The ground-state spin of spins 1/2 on a ring of 13

All 13 sites have spin s = 1/2. H = Σ J Sᵢ·Sⱼ over 13 bonds:
J = 1 on 1–2, 1–13, 2–3, 3–4, 4–5, 5–6, 6–7, 7–8, 8–9, 9–10, 10–11, 11–12, 12–13
Without diagonalizing, which total spin from 1/2 to 13/2 has the least energy E(S)? M is the total Sᶻ.

Bounds are rounded outwards (lower ones down, upper ones up). Differences and the percentage come from the printed bounds.

Lieb–Mattis fails on the loop 1–2–3–4–5–6–7–8–9–10–11–12–13–1, with its 13 antiferromagnetic bonds. A best collinear state turns 2, 4, 6, 8, 10, 12 down and frustrates 1–13, for an energy −3.25 + 2×0.25 = −2.75 and |M| = 1/2. A matrix-product state certifies E(1/2) ≤ −5.6295. Any sector with a lower bound above that is out.

Split H − 2M into solvable pieces and their symmetry images, whose minima add up to a lower bound. S(A) sums the spins on the sites A, and a ⊗ b → c gives the sizes of two spins and of their sum. M′ is a piece's own M:
  S₁·S₂ − M′ is least at 1/2 ⊗ 1/2 → 0: −0.75 − 1×0 = −0.75 [13 images]
The pieces' fields total 2×1 = 2 on every site. The sum is −13×0.75 = −9.75, so at M = S, E(S) ≥ −9.75 + 2S. That reaches −5.6295 at S ≈ 2.06, and excludes S ≥ 5/2.

A moment bound minimizes ⟨H⟩ requiring only ⟨O†O⟩ ≥ 0 for spin polynomials O of a given degree (at degree 3, scalars and vectors on connected sites), and that S² acts as S(S+1) in the moments used. Optimality adds two facts about a sector's lowest state: ⟨[H, Sᵢ·Sⱼ×Sₖ]⟩ = 0, and ⟨[O, [H, O]]⟩ ≥ 0 for O = Σ c Sᵢ·Sⱼ. Certified bounds on E(S) (costs are for S = 1/2):
S | multiplets | degree 1 (6 moments, <0.1 s) ≥ | degree 2 (111, 0.1 s) ≥ | + optimality (111, 0.2 s) ≥ | + degree 3 (155, 0.3 s) ≥ | trial ≤
1/2 | 429 | −9.3530 | −5.7173 | −5.7102 | −5.6811 | −5.6295
3/2 | 572 | −8.8982 | −5.2664 | −5.2202 | −5.1411 | −5.0018
The spins not listed are already excluded.

Degree 1 removes none; degree 2 removes S = 3/2. E(1/2) is enclosed to 0.0516 (0.92% of 5.6295). So the ground state has S = 1/2, as the collinear state suggests. The lowest level of another spin lies between −5.1411 + 5.6295 = 0.4884 and −5.0018 + 5.6811 = 0.6793 higher.

Uncertified, symmetrized ⟨Sᵢ·Sⱼ⟩ at S = 1/2 in the last relaxation (trial state in brackets), for one bond of each symmetry class: −0.44 (−0.43) on 1–2.